Rydberg blockade on a 10-site patch of the triangular lattice, at detuning Δ = 1

10 atoms sit on a triangular grid of spacing 1 (dots are empty):
   .   1
 2   3   4
   5   6
 7   8   9
   .  10
A radius of 1.3 blockades 17 pairs: 1–3, 1–4, 2–3, 2–5, 3–4, 3–5, 3–6, 4–6, 5–6, 5–7, 5–8, 6–8, 6–9, 7–8, 8–9, 8–10, 9–10. No such pair may be doubly excited. In units of half the Rabi frequency, H = −Σ σˣᵢ − Δk on the allowed configurations, where k counts excited atoms and Δ = 1. Bound the lowest energy E₀.

Bounds, including those on Hψ/ψ, ⟨k⟩ and the cliques' levels, are rounded outwards (lower ones down, upper ones up). Widths come from the printed bounds.

Keeping the blockade only inside the cliques {1,3,4}, {2}, {5,6,8}, {7}, {9,10} enlarges the space, which can only lower the energy. Each clique is then a superatom whose drive grows as √size, with lowest level −(1 + √(1 + 4×3))/2 > −2.303, −(1 + √(1 + 4×2))/2 = −2 and −(1 + √(1 + 4×1))/2 > −1.619, so E₀ ≥ −2×2.303 − 2 − 2×1.619 = −9.844.

Off-diagonal elements are ≤ 0, so E₀ ≥ min Hψ/ψ for any ψ > 0 (Barta). The N(k) configurations with k excitations leave at most F(k) atoms free to be excited. Take ψ = 1ᵏ. Then Hψ/ψ (last column) is lowest for an excited set that leaves the most free:
k | N | such a set | its free atoms | F | −k − k − F ≥
0 | 1 | {} | {1…10} | 10 | −10
1 | 10 | {1} | {2,5…10} | 7 | −9
2 | 28 | {1,2} | {6…10} | 5 | −9
3 | 26 | {1,2,7} | {6,9,10} | 3 | −9
4 | 8 | {1,2,6,7} | {10} | 1 | −9
5 | 1 | {1,2,6,7,10} | {} | 0 | −10
So this ψ gives E₀ ≥ −10.00. From above, ψ = 1.5ᵏ weights the rows by N×2.25ᵏ ≈ 1, 22.5, 142, 296, 205, 57.7. The unrounded weights give ⟨k⟩ ≥ 3.180, so E₀ ≤ −(1 + 2/1.5)⟨k⟩ ≤ −7.42.

Now let ψ be any function of k. Barta gives E₀ ≥ −9.08 if every ratio r(k) = ψ(k+1)/ψ(k) has F(k)r(k) ≤ 9.08 − k − k/r(k−1). Rounding each down:
  r(0) = 9.08/10 → 0.908
  r(1) = (9.08 − 1 − 1/0.908)/7 → 0.996
  r(2) = (9.08 − 2 − 2/0.996)/5 → 1.014
  r(3) = (9.08 − 3 − 3/1.014)/3 → 1.04
  r(4) = (9.08 − 4 − 4/1.04)/1 → 1.233
and finally 9.08 − 5 − 5/1.233 ≈ 0.025 ≥ 0. This is a tridiagonal eigenproblem with squared off-diagonals (k+1)F(k) = 10, 14, 15, 12, 5. Rayleigh's upper bound replaces F(k) by its mean (k+1)N(k+1)/N(k), giving 10, 2²×28/10 ≈ 11.2, 3²×26/28 ≈ 8.36, 4²×8/26 ≈ 4.92, 5²×1/8 ≈ 3.13.

Or each excited atom brings its own factor:
atoms | neighbours | factor | true occupation ≈
1, 10 | 1: {3,4} | 1.29 | 0.65
2, 7 | 2: {3,5} | 1.36 | 0.71
4, 9 | 4: {1,3,6} | 0.6 | 0.03
3, 8 | 3: {1,2,4,5,6} | 0.29 | 0.003
5 | 5: {2,3,6,7,8} | 0.41 | 0.003
6 | 6: {3,4,5,8,9} | 1.29 | 0.60
Of the 74 configurations, none is worse than the first of these three:
  {3,8} excited, none free: −2 − 2/0.29 ≥ −8.897
  {2,4,8} excited, none free: −3 − 1/1.36 − 1/0.6 − 1/0.29 ≥ −8.851
  {2,4,7,9} excited, none free: −4 − 2/1.36 − 2/0.6 ≥ −8.804
So E₀ ≥ −8.897, against −10.00 with one factor.

Barta's and Rayleigh's bounds, each optimized separately, with parameters counted after symmetry and widths relative to the 3.2089 that driving provably gains below −5:
  ψ(k), from the two tridiagonal eigenvalues (5 parameters): [−9.0763, −7.5561], 47%
  a factor per excited atom (6 parameters): [−8.7930, −8.1976], 19%
  × a function of k (10 parameters): [−8.4547, −8.2014], 7.9%
  × a factor per free atom (14 parameters): [−8.2534, −8.2082], 1.4%
  × pair factors at distance 2 in the blockade graph (24 parameters): [−8.2344, −8.2083], 0.81%
  eigenvector (all 74 configurations): [−8.2090, −8.2089]

Eigenvectors also give E₀ ≥ −7.4028 at Δ = 0.75 and −9.0956 at 1.25. By concavity in Δ, the ground state's ⟨k⟩ lies between 4(8.2089 − 7.4028) = 3.2244 and 4(9.0956 − 8.2089) = 3.5468.